Three pairs in 10 random-matrix levels, with constant pairing

A grain has 10 twofold levels at ε₁, …, ε₁₀ = 0, 0.2, 2, 2.8, 5.7, 7.2, 7.6, 7.7, 8.5, 9. With b_i† creating a pair in level i and n_i = b_i†b_i = 0 or 1, H = Σ 2ε_i n_i − Σ G_ij b_i†b_j, where G_ij = 0.5 for all i and j. Bound the lowest energy E of 6 electrons that are all paired (120 states).

Bounds are rounded outwards (lower ones down, upper ones up). Gaps come from the printed numbers.

The best single filling of three levels gives E ≤ 4.4 − 1.5 = 2.9. Second-order perturbation theory lowers that by 0.5²/1.6 + 0.5²/5.2 + 0.5²/5.6 + 0.5²/7.4 + … (21 terms) ≈ 0.592, to 2.308, which the bounds below show to be over E. ⟨H⟩ is linear in the positive matrix P_ij = ⟨b_i†b_j⟩ of trace 3, and a single pair's energies are ≥ −1.37, 0.22, 3.39, 5.21, …, so E ≥ 3·(−1.37) = −4.11. Yang's cap of 3·8/10 = 12/5 on P's eigenvalues gives E ≥ (12/5)·(−1.37) + (3/5)·0.22 ≥ −3.16.

Projected BCS gives E ≤ 1.954 and diagonalization gives E ≤ 1.917, a gain of 0.983 on the single filling, and gaps are shares of that. Minimizing ⟨H⟩ under more and more conditions that every state obeys (⪰ 0 marks a Gram matrix) gives lower bounds:
(1) P ⪰ 0, ⟨n_i⟩ ≤ 1 and Σ⟨n_i⟩ = 3 (55 moments, 30 ms): E ≥ −2.488, gap 448%. This optimum has |P(1,2)| = 1.00, above √((1 − ⟨n₁⟩)(1 − ⟨n₂⟩)) = √((1 − 1.00)(1 − 1.00)), which (2) forbids.
(2) Holes, ⟨b_i b_j†⟩ ⪰ 0 (55 moments, 30 ms): E ≥ 1.808, gap 11%.
(3) Positive density matrices for all 45 sets of two levels (100 moments, 0.1 s): E ≥ 1.808, no gain to these digits.
(4) ⟨n_i n_j⟩ ⪰ 0 and Σ_j ⟨n_i n_j⟩ = 3⟨n_i⟩ (100 moments, 0.1 s): E ≥ 1.882, gap 3.6%.
(5) The 20 matrices ⟨m b_i†b_j + (1 − m) b_j b_i†⟩ ⪰ 0, with m = n_k or 1 − n_k and i, j ≠ k (100 moments, 0.2 s): E ≥ 1.882, no gain to these digits.
(6) Both halves of (5) separately, with Σ_(k≠i,j) ⟨n_k b_i†b_j⟩ = 2 P_ij for i ≠ j (460 moments, 0.4 s): E ≥ 1.896, gap 2.1%.
At (5), dropping (2) gives 1.875, (3) gives 1.808 and (4) gives 1.865.

Some of the moments at some of these optima (uncertified), beside the trial states':
optimum | (1) | (2) | (4) | (6) | projected BCS | diagonalization
⟨n₁⟩ | 1.00 | 0.95 | 0.96 | 0.96 | 0.96 | 0.96
⟨n₂⟩ | 1.00 | 0.94 | 0.96 | 0.95 | 0.95 | 0.96
⟨n₃⟩ | 0.61 | 0.77 | 0.80 | 0.81 | 0.83 | 0.81
⟨n₄⟩ | 0.24 | 0.23 | 0.20 | 0.20 | 0.17 | 0.19
⟨n₅⟩ | 0.04 | 0.04 | 0.03 | 0.03 | 0.02 | 0.02
⟨n₆⟩ | 0.03 | 0.02 | 0.01 | 0.01 | 0.01 | 0.01
⟨n₇⟩ | 0.02 | 0.02 | 0.01 | 0.01 | 0.01 | 0.01
⟨n₁₀⟩ | 0.02 | 0.01 | 0.01 | 0.01 | 0.01 | 0.01
P(3,1) | 0.78 | 0.11 | 0.08 | 0.08 | 0.08 | 0.08
P(3,2) | 0.78 | 0.11 | 0.08 | 0.09 | 0.08 | 0.08
P(3,4) | 0.38 | 0.40 | 0.35 | 0.34 | 0.30 | 0.33
P(3,5) | 0.16 | 0.14 | 0.11 | 0.11 | 0.12 | 0.11
P(3,10) | 0.10 | 0.07 | 0.06 | 0.06 | 0.07 | 0.06
P's top eigenvalue | 3.00 | 1.36 | 1.26 | 1.26 | 1.25 | 1.25

In all, E is 1.896 to 1.917, with the lower bound from step (6), whose own certificate isn't printed. Other sectors are bounded by separate runs of step (6) and of the trial states. A single electron added to level 4 blocks it and brings ε = 2.8, for an energy of 5.227 to 5.230, while 3 pairs have 1.896 to 1.917 and 4 have 7.203 to 7.217. The first minus the mean of the other two, an odd–even difference, is 0.660 to 0.681, so an unpaired electron in this level costs energy.